¹²²Sn in the d5/2–g7/2–s1/2–d3/2–h11/2 shell model with a contact force

¹²²Sn is modelled as 22 neutrons outside an inert ¹⁰⁰Sn core, in the finite basis of the orbits 1d5/2, 0g7/2, 2s1/2, 1d3/2 and 0h11/2 at ε = 0, 0.2, 2.4, 2.6 and 3 MeV. They interact only through the contact force −C b³ δ(r₁ − r₂), for oscillator orbitals of length b, with C = 50 MeV. Bound the ground-state energy E, the lowest of 3,705,316 levels.

Bounds are rounded outwards (lower ones down, upper ones up). Gaps come from the printed numbers, and each set of other percentages is rounded to sum to 100%, counting any unlisted rest.

Some diagonal elements of the interaction V, in MeV:
s1/2–s1/2, J = 0: −1.60
s1/2–d3/2, J = 1, 2: 0, −0.30
s1/2–h11/2, J = 5, 6: −0.24, 0
d3/2–d3/2, J = 0, 2: −1.17, −0.23
d3/2–h11/2, J = 4…7: 0, −0.10, 0, −0.32
h11/2–h11/2, J = 0, 2, 4, 6, 8, 10: −2.37, −0.58, −0.31, −0.19, −0.13, −0.07
Between J = 0 pairs in d5/2, g7/2, s1/2, d3/2, h11/2, V ≈ [−1.75, −0.91, −0.65, −1.43, −1.05; −0.91, −1.91, −0.46, −0.74, −2.02; −0.65, −0.46, −1.60, −0.53, −0.53; −1.43, −0.74, −0.53, −1.17, −0.86; −1.05, −2.02, −0.53, −0.86, −2.37].

Average over all determinants of (d5/2)⁶ (g7/2)⁸ (s1/2)² (d3/2)⁴ (h11/2)². Pair counts times means of the unrounded V are 15·(−0.350) for d5/2–d5/2, 48·(−0.131) for d5/2–g7/2, 12·(−0.187) for d5/2–s1/2, 24·(−0.291) for d5/2–d3/2, 12·(−0.124) for d5/2–h11/2, 28·(−0.273) for g7/2–g7/2, 16·(−0.115) for g7/2–s1/2, 32·(−0.131) for g7/2–d3/2, 16·(−0.207) for g7/2–h11/2, 1·(−1.600) for s1/2–s1/2, 8·(−0.187) for s1/2–d3/2, 4·(−0.108) for s1/2–h11/2, 6·(−0.389) for d3/2–d3/2, 8·(−0.124) for d3/2–h11/2 and 1·(−0.215) for h11/2–h11/2. With Σε = 22.8, this centroid gives E ≤ −23.51.

H is the sum over 231 pairs of V + (ε₁ + ε₂)/21, whose lowest eigenvalues are at least −5.572 (J = 0⁺), −1.840 (J = 2⁺), −1.660 (J = 0⁺), −1.009 (J = 4⁺), −0.982 (J = 0⁺), −0.640 (J = 2⁺), −0.546 (J = 3⁻), −0.543 (J = 9⁻) and −0.484 (J = 6⁺). So E ≥ 231·(−5.572) ≥ −1287.14. By Yang's bound one pair state holds at most 22·12/(2·32) = 33/8 pairs, so filling the multiplets gives E ≥ (33/8)·(−5.572) + (165/8)·(−1.840) + (33/8)·(−1.660) + (297/8)·(−1.009) + (33/8)·(−0.982) + (165/8)·(−0.640) + (231/8)·(−0.546) + (627/8)·(−0.543) + 33·(−0.484) ≥ −196.79.

Minimizing ⟨H⟩ over two-body density matrices that obey necessary conditions gives a lower bound. Coupled to good angular momentum, the matrix has 160 entries. D, Q and G require ⟨O†O⟩ ≥ 0 for O = aa, a†a† and a†a, and T1 and T2 require ⟨O†O + OO†⟩ ≥ 0 for a†a†a† and a†a†a, in blocks labelled by the rank and parity of O. Where a row's optimum clearly violates a block not yet imposed, one is named.
conditions | blocks, largest size | E ≥ | gap | violated eigenvalue | time
D | 17, 9 | −1287.016 | 15536% | G(1⁺): −15 | 50 ms
DQ | 34, 9 | −255.254 | 2768% | G(1⁺): −2.8 | 0.1 s
DG | 37, 14 | −32.775 | 15% | Q(0⁺): −0.60 | 0.2 s
DQG | 54, 14 | −31.966 | 4.6% | T2(7/2⁻): −0.055 | 0.2 s
+T1 | 81, 37 | −31.966 | 4.6% | T2(7/2⁻): −0.055 | 1 s
+T2 | 112, 118 | −31.652 | 0.75% | – | 17 s
From above, Hartree–Fock (0.2 s) gives −24.081 and seniority 0 (71 states, 90 ms) gives −31.591. So −31.652 ≤ E ≤ −31.591 MeV, with the lower bound from the +T2 row, whose own certificate isn't printed. Gaps to that upper bound are shares of 8.081 MeV, the trial state's gain below the centroid, and include that state's own error.

In the trial state, the DQG certificate's squares make up its gap of 0.375 MeV (Q 66%, G 34%). Of its 20 G blocks, these matter most. Listed, from unrounded values, are the lowest eigenvalue at the DQ optimum, the MeV lost if the block is dropped, its squares' value in the trial state, and the main transitions in its leading square.
block | eigenvalue | loss | value | transitions
(1⁺) | −2.75 | 10 | 0.003 | 42% h11/2→h11/2, 28% d5/2→d5/2, 7% d3/2→d5/2
(3⁺) | −2.75 | 0.65 | 0.002 | 45% h11/2→h11/2, 19% d5/2→d5/2, 11% s1/2→d5/2
(2⁻) | −2.48 | 0.13 | 0.02 | 85% h11/2→g7/2, 15% g7/2→h11/2
(7⁺) | −2.60 | 0.12 | 0 | 95% h11/2→h11/2, 5% g7/2→g7/2
(5⁺) | −2.60 | 0.098 | <0.001 | 53% h11/2→h11/2, 35% d5/2→d5/2, 6% g7/2→d5/2
(3⁻) | −2.48 | 0.071 | 0.02 | 62% h11/2→d5/2, 25% h11/2→g7/2, 9% d5/2→h11/2
(4⁻) | −2.68 | 0.040 | 0.02 | 40% h11/2→g7/2, 28% h11/2→d3/2, 14% d3/2→h11/2
(6⁻) | −2.68 | 0.026 | 0.02 | 81% h11/2→g7/2, 8% h11/2→d3/2, 6% g7/2→h11/2

The orbits' occupations (uncertified), and the number of pairs in the fullest J = 0 state, with I the total spin:
optimum | d5/2 | g7/2 | s1/2 | d3/2 | h11/2 | pairs | ⟨I²⟩
DQ | 4.31 | 5.63 | 1.33 | 2.62 | 8.10 | 45.37 | −1576.9
DQG | 5.54 | 7.19 | 1.38 | 2.81 | 5.08 | 3.31 | 0.0
+T1 | 5.54 | 7.19 | 1.38 | 2.81 | 5.08 | 3.31 | 0.0
+T2 | 5.51 | 7.18 | 1.33 | 2.67 | 5.31 | 3.38 | 0.1
Hartree–Fock | 6.00 | 8.00 | 2.00 | 4.00 | 2.00 | 1.00 | 11.0
seniority 0 | 5.50 | 7.15 | 1.30 | 2.65 | 5.40 | 3.42 | 0

With ⟨H⟩ ≤ −31.59 added, the last rung proves that the lowest state has, on average, 5.32 to 5.68 nucleons in d5/2, 6.94 to 7.39 in g7/2, 1.05 to 1.55 in s1/2, 2.35 to 2.98 in d3/2 and 4.85 to 5.78 in h11/2. So d3/2 holds at least 1.02 fewer than the 4 of simple filling.